Combining N-representability conditions on a budget: 10 electrons in 8 orbitals of formyl chloride with its C–Cl bond stretched to 3.40 Å

Formyl chloride (CHClO, SMILES O=CCl), with its C–Cl bond stretched from 1.74 to 3.40 Å. It lies in the xy plane. Bond lengths in Å: O–C 1.18. We keep 10 electrons in 8 localized RHF/6-31G orbitals, and freeze the other 22. Filled in the mean field: 1 = σ(O–C), 2 = σ(C–Cl), 3 = πz(O–C), 4 = pz(Cl), 5 = p(Cl). Empty: 6 = πz*(O–C), 7 = σ*(O–C–Cl), 8 = σ*(O–C).

H = Σ h_pq E_pq + ½ Σ (pq|rs)(E_pq E_rs − δ_qr E_ps), where E_pq = a_p†a_q + b_p†b_q, and a and b annihilate up and down electrons. Our bounds are for this finite model, defined by these rounded integrals, with h_pq = h_qp, (pq|rs) = (qp|rs) = (rs|pq) and all others zero. Repulsion integrals under 5 were replaced by their mean field. All energies are in millihartree.
h11 = −4620, h22 = −3056, h33 = −3475, h44 = −3064, h55 = −3064, h66 = −3009, h77 = −3137, h88 = −2829, h12 = 66, h15 = −1, h17 = 7, h18 = −212, h27 = 2, h28 = 47, h34 = −2, h36 = −153, h46 = 5, h58 = 5, h78 = 114
(11|11) = 919, (11|22) = 210, (11|33) = 653, (11|44) = 137, (11|55) = 137, (11|66) = 580, (11|77) = 506, (11|88) = 762, (22|22) = 392, (22|33) = 192, (22|44) = 388, (22|55) = 388, (22|66) = 218, (22|77) = 278, (22|88) = 217, (33|33) = 613, (33|44) = 132, (33|55) = 132, (33|66) = 528, (33|77) = 430, (33|88) = 586, (44|44) = 515, (44|55) = 459, (44|66) = 144, (44|77) = 211, (44|88) = 141, (55|55) = 515, (55|66) = 144, (55|77) = 211, (55|88) = 141, (66|66) = 563, (66|77) = 460, (66|88) = 562, (77|77) = 468, (77|88) = 496, (88|88) = 693
(13|13) = 78, (16|16) = 27, (17|17) = 23, (18|18) = 170, (24|24) = 22, (25|25) = 22, (26|26) = 5, (27|27) = 97, (28|28) = 8, (36|36) = 160, (37|37) = 13, (38|38) = 33, (45|45) = 28, (47|47) = 5, (57|57) = 5, (67|67) = 21, (68|68) = 43, (78|78) = 38
(11|12) = −23, (11|17) = −7, (11|18) = 102, (11|27) = 135, (11|28) = −33, (11|36) = 73, (11|46) = −7, (22|18) = −17, (22|27) = −67, (22|28) = 9, (22|36) = −24, (22|78) = −9, (33|12) = −14, (33|18) = 92, (33|27) = 109, (33|28) = −26, (33|36) = 112, (33|46) = −7, (44|18) = −7, (44|27) = −109, (44|28) = 13, (44|36) = −12, (44|46) = 9, (44|78) = −9, (55|18) = −7, (55|27) = −109, (55|28) = 13, (55|36) = −12, (55|46) = 8, (55|58) = −5, (55|78) = −9, (66|12) = −7, (66|27) = 124, (66|28) = −18, (66|36) = −14, (66|46) = −7, (66|78) = 6, (77|17) = 5, (77|18) = −11, (77|27) = 96, (77|28) = −13, (77|36) = −16, (88|12) = −16, (88|17) = −5, (88|18) = 60, (88|27) = 133, (88|28) = −29, (88|36) = 40, (88|46) = −7
(12|17) = 7, (12|18) = −11, (12|36) = −8, (12|78) = −5, (13|16) = 8, (13|26) = −6, (13|38) = 12, (13|68) = 49, (16|38) = 28, (16|68) = −6, (17|36) = 5, (17|78) = −7, (18|27) = −11, (18|28) = −9, (18|36) = 125, (18|78) = −6, (24|47) = −11, (25|57) = −11, (26|67) = 10, (26|68) = −6, (27|28) = −12, (27|36) = −12, (27|46) = −5, (28|36) = −9, (28|78) = 13, (36|78) = −9

What is the best lower bound on the energy E of the lowest singlet that we can find, if the conditions that we add to P, Q and G may cost 8000 in all? The variational 2-RDM (two-electron reduced density matrix) lower bound, or bootstrap, is a semidefinite program. Its unknowns are the one- and two-body moments (expectation values), and it minimizes ⟨H⟩ under conditions that the true state meets. The moments that it finds, the minimizer, need not be those of any state. They can be taken real, and averaged over spin rotations and the changes of orbitals' signs that leave H unchanged. We start with the sum rules ⟨N⟩ = 10, ⟨E_pq N⟩ = 10⟨E_pq⟩ and ⟨S²⟩ = 0, and with ⟨O†O⟩ ≥ 0 for every O that removes two electrons (the P condition), adds two (Q) or moves one (G).

For orbital 1, say, n1 = E11, m1 = 2 − n1, S1 is its spin, and z1, s1 and d1 project on zero, single and double occupation. A configuration lists the number of electrons in each orbital. The upper bound comes from a trial state, here the lowest singlet eigenvector, at −20670.406. Its main configurations, with their weights rounded down, are 22222000 88.7%, 20222020 4.1%, 21222010 2.6%, 22022200 2.6%, 12122101 0.68%, 22122100 0.35%. Numbers are computed in floating point unless they are called proved. Proved bounds are rounded outwards. Unproved energies and gains can be off by 1 in their last digit, as we round them so that they add up. Working uses the printed numbers, an expectation value given without working uses the unrounded moments, and a 0 may be a small number rounded.

P, Q and G give −20673.953, which leaves a gap of 3.547. We show a few of the moments, rounded, in units of 10⁻⁴. We mostly pick ones that differ a lot from the trial state's, or that a test below depends on.
moment | meaning | trial state | minimizer
z1 | σ(O–C) empty | 25 | 39
m1n7 | holes in σ(O–C) times electrons in σ*(O–C–Cl) | 19 | 244
m2n6 | holes in σ(C–Cl) times electrons in πz*(O–C) | 85 | 390
n6n7 | electrons in πz*(O–C) times electrons in σ*(O–C–Cl) | 80 | 362
S1·S3 | spin correlation of σ(O–C) and πz(O–C) | −29 | −38
S1·S6 | spin correlation of σ(O–C) and πz*(O–C) | 18 | 25
E61E83 | electrons from σ(O–C) to πz*(O–C) and from πz(O–C) to σ*(O–C) | 190 | 58
Against the trial state, the minimizer changes the terms of H that move no electrons by +4.75. Among the others, it saves most on moving two electrons from σ(O–C) and πz(O–C) to πz*(O–C) and σ*(O–C) (−2.62), then a pair from σ(O–C) to σ*(O–C) (−1.74), then an electron from σ(C–Cl) to σ*(O–C–Cl) (−0.99).
With K = n6 + n7 + n8 electrons excited, ⟨K(K − 1)⟩/⟨K⟩ would be 1 for double excitations alone. It is 0.95 in the trial state and 1.33 in the minimizer, whose excitations come in larger bunches.

Erdahl's T1 condition is ⟨O†O + OO†⟩ ≥ 0 for any sum O of products of three annihilators. The three-body terms cancel. T2 is like T1, but for products of a creator followed by two annihilators. The negative eigenvalues of the whole T1 matrix, over spin orbitals, add up to −1289 in those units, with most weight on products of the orbitals 178 (17%), 236 (16%), 138 (8%) and 267 (8%). Those of T2 add up to −5534, led by 2†18 (5%), 2†17 (5%), 7†36 (5%) and 7†27 (3%).

To find the numbered tests, we scan thousands of simple inequalities at the minimizer, and pick a few that it breaks, favouring short ones with a large estimated gain.

(1) The spin of σ(O–C) can't pair fully with πz(O–C) and σ*(O–C) at once. They have spin j ≤ 1, and its product with a spin ½ is at least −(j + 1)/2. So S1·(S3 + S8) ≥ −s1.
⟨s1 + S1·S3 + S1·S8⟩ = 68 + (−38) + (−46) = −16, which is impossible. The trial state gives 2.7.

(2) An odd number of electrons in σ(O–C), σ*(O–C–Cl) and σ*(O–C) leaves a net spin. With Y = m1 − n7 − n8 + 1 and T = S1 + S7 + S8, Y + 2Tz is odd, so its square is at least 1, and averaging over rotations gives 3Y² + 4T² ≥ 3.
⟨Y²⟩ = ⟨1 + 3 m1 − n7 − n8 + 2 z1 + 2 d7 + 2 d8 − 2 m1n7 − 2 m1n8 + 2 n7n8⟩ = 10000 + 3(145) − 1203 − 161 + 2(39) + 2(455) + 2(35) − 2(244) − 2(209) + 2(104) = 9431
⟨T²⟩ = ⟨¾ s1 + ¾ s7 + ¾ s8 + 2 S1·S7 + 2 S1·S8 + 2 S7·S8⟩ = ¾(68) + ¾(292) + ¾(92) + 2(4) + 2(−46) + 2(−10) = 235
⟨3Y² + 4T² − 3⟩ = 3(9431) + 4(235) − 30000 = −767, which is impossible. The trial state gives 112.

(3) An odd number of electrons in σ(O–C), σ*(O–C–Cl) and σ*(O–C) leaves a net spin. With Y = m1 − n7 − n8 + 1 and T = S1 − S7 + S8, Y + 2Tz is odd, so 3Y² + 4T² ≥ 3.
⟨Y²⟩ = ⟨1 + 3 m1 − n7 − n8 + 2 z1 + 2 d7 + 2 d8 − 2 m1n7 − 2 m1n8 + 2 n7n8⟩ = 10000 + 3(145) − 1203 − 161 + 2(39) + 2(455) + 2(35) − 2(244) − 2(209) + 2(104) = 9431
⟨T²⟩ = ⟨¾ s1 + ¾ s7 + ¾ s8 − 2 S1·S7 + 2 S1·S8 − 2 S7·S8⟩ = ¾(68) + ¾(292) + ¾(92) − 2(4) + 2(−46) − 2(−10) = 259
⟨3Y² + 4T² − 3⟩ = 3(9431) + 4(259) − 30000 = −671, which is impossible. The trial state gives 266.

(4) The spin of πz*(O–C) can couple to σ(O–C) only while that holds one electron, and S1·S6 is −¾ in a singlet and ¼ in a triplet. So S1·S6 ≤ ¼ s1.
⟨¼ s1 − S1·S6⟩ = ¼(68) − 25 = −8, which is impossible. The trial state gives 2.

Braces limit O to some orbitals. Three sets in braces give the orbitals for each of O's three factors. Doublet or quartet limits O to that spin. We can ask that a few orbitals have a positive reduced density matrix, with only the electron numbers and spins that the other orbitals can complete. Its higher moments are new unknowns, shared with any other condition on those orbitals. Three-positivity is ⟨O†O⟩ ≥ 0 for every O with terms of degree one and three, with the three-body moments as new unknowns.
A condition's cost is its number of Lagrange multipliers: one for an equation or inequality, and r(r + 1)/2 for each spin block with r rows, which makes 6304 for P, Q and G. Its least eigenvalue is that of its matrix at the current minimizer, in the moments' units, with a row for each distinct product of operators. Its gain is the rise in the bound when we add it and solve again. A density matrix has a row for each allowed state. Higher moments are chosen to make the least eigenvalue as large as possible, even where kept conditions share them.
These are the candidates, each tried on its own. Some come from the tests. The others are of types drawn at random, with any orbitals picked from many choices for a large estimated gain, at this minimizer or at the one with another candidate added.
condition | cost | least eigenvalue | gain
(a) density matrix of {1,6} | 15 | −3.9 | 0.052
(b) density matrix of {1,7,8} | 105 | −2.3 | 0.436
(c) three-positivity on {1,6,8} | 1094 | −5.9 | 0.124
(d) T1 on {1,8}{1,2,3,7,8}{2,3,6,7,8} | 1312 | −53 | 1.682
(e) quartet T1 | 1596 | −35 | 0.818
(f) T2 on {1,8}†{3,6,8}{1,2,3,4,6} | 1678 | −19 | 0.635
(g) T1 on {1,3,4,6,7,8} | 2695 | −37 | 1.493
(h) quartet T2 on {1,2,3,7,8}†{1,3,6,7,8}{2,3,6,7,8} | 2850 | −46 | 2.214

Do the gains add? We try some pairs.
conditions | cost | sum of their gains | gain together
(a) and (d) | 1327 | 1.734 | 1.709
(a) and (e) | 1611 | 0.870 | 0.905
(b) and (e) | 1701 | 1.254 | 1.027
(b) and (h) | 2955 | 2.650 | 2.215
(c) and (d) | 2406 | 1.806 | 1.764
(c) and (e) | 2690 | 0.942 | 0.921
(c) and (f) | 2772 | 0.759 | 0.635
(c) and (g) | 3789 | 1.617 | 1.561
(c) and (h) | 3944 | 2.338 | 2.275
(d) and (e) | 2908 | 2.500 | 1.763
(d) and (h) | 4162 | 3.896 | 2.419
(e) and (g) | 4291 | 2.311 | 1.644
Of these pairs, (d) and (h) overlap most, by 1.477. (a) and (e) help each other most, by 0.035.

These are all the combinations that fit the budget and leave no room for another candidate.
conditions | cost | sum of their gains | gain together
(a), (b), (c), (d), (e) and (f) | 5800 | 3.747 | 2.006
(a), (b), (c), (d), (e) and (g) | 6817 | 4.605 | 2.128
(a), (b), (c), (d), (e) and (h) | 6972 | 5.326 | 2.436
(a), (b), (c), (d), (f) and (g) | 6899 | 4.422 | 2.207
(a), (b), (c), (d), (f) and (h) | 7054 | 5.143 | 2.432
(a), (b), (c), (e), (f) and (g) | 7183 | 3.558 | 1.921
(a), (b), (c), (e), (f) and (h) | 7338 | 4.279 | 2.319
(a), (b), (c), (g) and (h) | 6759 | 4.319 | 2.393
(a), (b), (d), (e), (f) and (g) | 7401 | 5.116 | 2.220
(a), (b), (d), (e), (f) and (h) | 7556 | 5.837 | 2.431
(a), (b), (d), (g) and (h) | 6977 | 5.877 | 2.459
(a), (b), (e), (g) and (h) | 7261 | 5.013 | 2.383
(a), (b), (f), (g) and (h) | 7343 | 4.830 | 2.389
(a), (c), (d), (g) and (h) | 7966 | 5.565 | 2.459
We keep (a), (b), (d), (g) and (h). Adding up the separate gains would have made the same choice.

The gap is now 1.088. What is still wrong with the minimizer?
moment | meaning | trial state | minimizer
m1m2 | holes in σ(O–C) times holes in σ(C–Cl) | 16 | 67
m1n7 | holes in σ(O–C) times electrons in σ*(O–C–Cl) | 19 | 76
n7n8 | electrons in σ*(O–C–Cl) times electrons in σ*(O–C) | 29 | 81
E72 | an electron from σ(C–Cl) to σ*(O–C–Cl) | 1738 | 1733
E81E63 | electrons from σ(O–C) to σ*(O–C) and from πz(O–C) to πz*(O–C) | −1551 | −1590
Against the trial state, the minimizer changes the terms of H that move no electrons by +2.57. Among the others, it saves most on moving two electrons from σ(O–C) and πz(O–C) to πz*(O–C) and σ*(O–C) (−0.96), then an electron from σ(C–Cl) to σ*(O–C–Cl) (−0.69), then a pair from πz(O–C) to πz*(O–C) (−0.61).

The negative eigenvalues of T1 add up to −62, led by 366 (11%), 468 (9%), 466 (8%) and 278 (6%). Those of T2 add up to −551, led by 6†27 (5%), 6†36 (5%), 7†27 (4%) and 3†36 (4%).

T2′ extends T2 by letting each of its two squares add its own single annihilators, on any of the same orbitals, to O.
Leaving out each addition in turn would lose 0.000, 0.000, 0.078, 0.040 and 0.427. So the density matrix of {1,7,8}, for one, could now be dropped. For comparison, P, Q and G would leave 1.234 with all of T1 at a cost of 15792, or 0.114 with all of T2′ at a cost of 164856.

For the conditions that we kept, the Lagrange multipliers write H as a constant plus terms with nonnegative expectation values (a sum-of-squares certificate, too long to print). Rounding them and the trial state, checking in exact arithmetic and rounding the result outwards proves −20671.494 ≤ E ≤ −20670.405.
Evaluating the certificate in the trial state shows where the remaining gap is, rounded so as to add up: 0.026 in P, 0.155 in Q, 0.607 in G, 0.107 in T1 on {1,8}{1,2,3,7,8}{2,3,6,7,8}, 0.053 in T1 on {1,3,4,6,7,8} and 0.140 in quartet T2 on {1,2,3,7,8}†{1,3,6,7,8}{2,3,6,7,8}. The other conditions have under 0.001 each.